A wire network of eight cells at flux 1/2 per square

· · · · 1
· · 2 3 3
4 5 2 6 ·
5 5 · 7 ·
8 · · · ·

Equal digits mark the unit squares of one cell, and thin wires follow the cells' outlines. With f = 1/2 flux quanta per square, bound the lowest eigenvalue λ of (−i d/ds − a)², where a is the vector potential along a wire and junctions are Kirchhoff. In a superconductor, λ sets the Little–Parks shift of Tc.

Bounds are rounded outwards (lower ones down, upper ones up). Percentages come from the printed bounds.

From the picture's lower left corner, the junctions are at A(3, 4), B(4, 4), C(5, 4), D(1, 3), E(2, 3), F(3, 3), G(4, 3), H(0, 2), I(2, 2), J(3, 2), K(4, 2), L(0, 1), M(1, 1). A ring of length P whose flux is δ from an integer costs at least (2πδ/P)². Share out each wire's kinetic energy among rings:

cells enclosed | wires | P | flux | level | share | share×level ≥
1 | BC BC′ | 4 | 1/2 | π²/16 | 1/4 | 0.1542
4 | DH DH′ | 4 | 1/2 | π²/16 | 1/4 | 0.1542
5 | DE DH EI HL IM LM | 8 | 3/2 | π²/64 | 1/4 | 0.0385
6 | FG FJ GK JK | 4 | 1/2 | π²/16 | 1/4 | 0.1542
7 | JK JK′ | 4 | 1/2 | π²/16 | 1/4 | 0.1542
8 | LM LM′ | 4 | 1/2 | π²/16 | 1/4 | 0.1542
1, 3 | AB AF BC′ CG FG | 8 | 3/2 | π²/64 | 1/4 | 0.0385
2, 5 | AE AF DE DH FJ HL IJ IM LM | 12 | 5/2 | π²/144 | 1/4 | 0.0171
2, 6 | AE AF EI FG GK IJ JK | 8 | 3/2 | π²/64 | 1/4 | 0.0385
2, 3, 5 | AB AE BC CG DE DH FG FJ HL IJ IM LM | 16 | 7/2 | π²/256 | 1/4 | 0.0096
2, 3, 6 | AB AE BC CG EI GK IJ JK | 10 | 5/2 | π²/100 | 1/4 | 0.0246
4, 5, 8 | DE DH′ EI HL IM LM′ | 10 | 5/2 | π²/100 | 1/4 | 0.0246
1, 3, 6, 7 | AB AF BC′ CG FJ GK JK′ | 12 | 5/2 | π²/144 | 1/4 | 0.0171

No wire's shares may exceed 1 in all, and each wire collects share×level from every ring through it. The phase θ is for later.

wire | cells beside it | ℓ | θ = 2πf∫x dy | share used | cost per probability
AB | 3 | 1 | 0 | 1 | 0.0385 + 0.0096 + 0.0246 + 0.0171 = 0.0898
AE | 2 | 2 | −2π | 1 | 0.0171 + 0.0385 + 0.0096 + 0.0246 = 0.0898
AF | 2, 3 | 1 | −3π | 1 | 0.0385 + 0.0171 + 0.0385 + 0.0171 = 0.1112
BC | 1, 3 | 1 | 0 | 3/4 | 0.1542 + 0.0096 + 0.0246 = 0.1884
BC′ | 1 | 3 | −π | 3/4 | 0.1542 + 0.0385 + 0.0171 = 0.2098
CG | 3 | 2 | −5π | 1 | 0.0385 + 0.0096 + 0.0246 + 0.0171 = 0.0898
DE | 5 | 1 | 0 | 1 | 0.0385 + 0.0171 + 0.0096 + 0.0246 = 0.0898
DH | 4, 5 | 2 | −π | 1 | 0.1542 + 0.0385 + 0.0171 + 0.0096 = 0.2194
DH′ | 4 | 2 | 0 | 1/2 | 0.1542 + 0.0246 = 0.1788
EI | 2, 5 | 1 | −2π | 1 | 0.0385 + 0.0385 + 0.0246 + 0.0246 = 0.1262
FG | 3, 6 | 1 | 0 | 1 | 0.1542 + 0.0385 + 0.0385 + 0.0096 = 0.2408
FJ | 2, 6 | 1 | −3π | 1 | 0.1542 + 0.0171 + 0.0096 + 0.0171 = 0.1980
GK | 6 | 1 | −4π | 1 | 0.1542 + 0.0385 + 0.0246 + 0.0171 = 0.2344
HL | 5 | 1 | 0 | 1 | 0.0385 + 0.0171 + 0.0096 + 0.0246 = 0.0898
IJ | 2 | 1 | 0 | 1 | 0.0171 + 0.0385 + 0.0096 + 0.0246 = 0.0898
IM | 5 | 2 | −2π | 1 | 0.0385 + 0.0171 + 0.0096 + 0.0246 = 0.0898
JK | 6, 7 | 1 | 0 | 1 | 0.1542 + 0.1542 + 0.0385 + 0.0246 = 0.3715
JK′ | 7 | 3 | π | 1/2 | 0.1542 + 0.0171 = 0.1713
LM | 5, 8 | 1 | 0 | 1 | 0.0385 + 0.1542 + 0.0171 + 0.0096 = 0.2194
LM′ | 8 | 3 | π | 1/2 | 0.1542 + 0.0246 = 0.1788

The cheapest wire bounds the whole, so λ ≥ 0.0898, set by AB, AE, CG, DE, HL, IJ and IM. From above, London's trial state has constant modulus. If its phase winds (0, 1, 1, 1, 1, 1, 0, 1) times around the cells, its loop currents 2πj obey Kirchhoff's equations, with lengths as resistances and winding − flux as the source:

4j₁ − j₃ = −1/2
6j₂ − j₃ − j₅ − j₆ = 1 − 1
−j₁ − j₂ + 6j₃ − j₆ = 1 − 1
4j₄ − 2j₅ = 1 − 1/2
−j₂ − 2j₄ + 8j₅ − j₈ = 1 − 3/2
−j₂ − j₃ + 4j₆ − j₇ = 1 − 1/2
−j₆ + 4j₇ = −1/2
−j₅ + 4j₈ = 1 − 1/2

Thus j ≈ (−0.12531, 0.01430, −0.00125, 0.11680, −0.01640, 0.10348, −0.09913, 0.12090), and Σj×(right side) ≈ 0.29101. Times 4π², over the total length 31, this gives λ ≤ 0.3707. The windings (0, 1, 1, 0, 2, 1, 0, 0) give the next-lowest value, 0.3723.

Solving on each wire gives an exact count. The levels below k² number Σ⌊kℓ/π⌋ plus the negative pivots of the Hermitian matrix with diagonal Σ cot kℓ and off-diagonals −Σexp(iθ)/sin kℓ.

Here every kℓ is below π, so only the pivots count.

k | pivots, A to M | count
0.476 | 4.59, 2.99, 2.34, 3.36, 2.71, 4.10, 2.50, 3.36, 2.63, 1.17, 1.90, 2.61, 0.0070 | 0
0.4761 | 4.59, 2.98, 2.33, 3.36, 2.71, 4.10, 2.50, 3.36, 2.63, 1.16, 1.89, 2.61, −0.0036 | 1

The count gives 0.226576 ≤ λ ≤ 0.226672. The rings reach 40% of that upper bound, and London's exceeds it by 64%.

The three methods at this and other fields:

flux f | rings' bound, best shares | λ | London's bound | windings
1/16 | 0.0209 | 0.0346 to 0.0347 | 0.0349 | (0, 0, 0, 0, 0, 0, 0, 0)
1/8 | 0.0562 | 0.108 to 0.109 | 0.126 | (0, 0, 0, 0, 1, 0, 0, 0)
3/16 | 0.0635 | 0.119 to 0.120 | 0.160 | (0, 0, 1, 0, 1, 0, 0, 0)
1/4 | 0.0552 | 0.142 to 0.143 | 0.201 | (0, 0, 1, 0, 1, 0, 0, 0)
3/8 | 0.0712 | 0.224 to 0.225 | 0.287 | (0, 1, 1, 0, 1, 0, 0, 0)
1/2 | 0.0959 | 0.226576 to 0.226672 | 0.371 | (0, 1, 1, 1, 1, 1, 0, 1)